Bazley's bounds for two particles on a sphere around a magnetic monopole, with Rydberg-dressed repulsion

Two charged particles on a sphere that is pierced evenly by three flux quanta have H = ½(π₁² + π₂²) + V, with V = 100/(1 + r⁶) along the chord r, for unit radius. The π are kinetic momenta, every Landau level is kept, and there is no Zeeman term. E is the second level with total angular momentum 0, whose states are spatially antisymmetric.

Bounds are rounded outwards (lower ones down, upper ones up). Gaps come from the printed numbers.

Write the state as f(r) times the free state in the lowest Landau level. On f, H = 3/2 + K + V, and means ⟨…⟩ have the weight r⁷ on [0, 2]. Here Krᵏ = ¼k(k + 8) rᵏ − k(k + 6) rᵏ⁻², so Kr² = −16 + 5r². ⟨Krᵏ⟩ = 0 gives ⟨r²⟩ = 16/5, ⟨r⁴⟩ = 32/3, ⟨r⁶⟩ = 256/7, ⟨r⁸⟩ = 128 and ⟨r¹⁰⟩ = 4096/9.

K has eigenfunctions f₀ = 1 and f₁ = 1 − (5/16)r², at 0 and 5, and ⟨f₁²⟩ = ⟨1 − (5/8)r² + (25/256)r⁴⟩ = 1 − 2 + 25/24 = 1/24. If P projects on the first n, Schwarz's inequality gives Bazley's V ≥ P(PV⁻¹P)⁻¹P. K plus this smaller operator is an n × n matrix with all other levels untouched, so its levels are lower bounds. V⁻¹ = (1 + r⁶)/100 needs
⟨f₀|1 + r⁶|f₀⟩ = ⟨1 + r⁶⟩ = 1 + 256/7 = 263/7
⟨f₀|1 + r⁶|f₁⟩ = ⟨1 − (5/16)r² + r⁶ − (5/16)r⁸⟩ = 1 − 1 + 256/7 − 40 = −24/7
⟨f₁|1 + r⁶|f₁⟩ = ⟨1 − (5/8)r² + (25/256)r⁴ + r⁶ − (5/8)r⁸ + (25/256)r¹⁰⟩ = 533/504.
Normalized, V⁻¹ ≈ [[0.3757, −0.1680], [−0.1680, 0.2538]], which is inverted before rounding.
For n = 2, inverting and adding K gives [[3.7799, 2.5014], [2.5014, 10.5953]], with second eigenvalue 7.1876 + √(3.4077² + 2.5014²) ≈ 11.415 < 12, so E − 3/2 ≥ 11.414.

Rayleigh–Ritz in the same functions gives upper bounds. Here are the bounds on E − 3/2, with gaps relative to V's shift of this level, about 6.83.
n | lower | upper | gap
2 | 11.414 | 20.281 | 130%
3 | 11.641 | 12.175 | 7.8%
4 | 11.792 | 11.846 | 0.79%
8 | 11.827717 | 11.827765 | 0.00070%
16 | 11.8277595185 | 11.8277595212 | 4.0×10⁻⁸%
Altogether 13.3277595185 ≤ E ≤ 13.3277595212.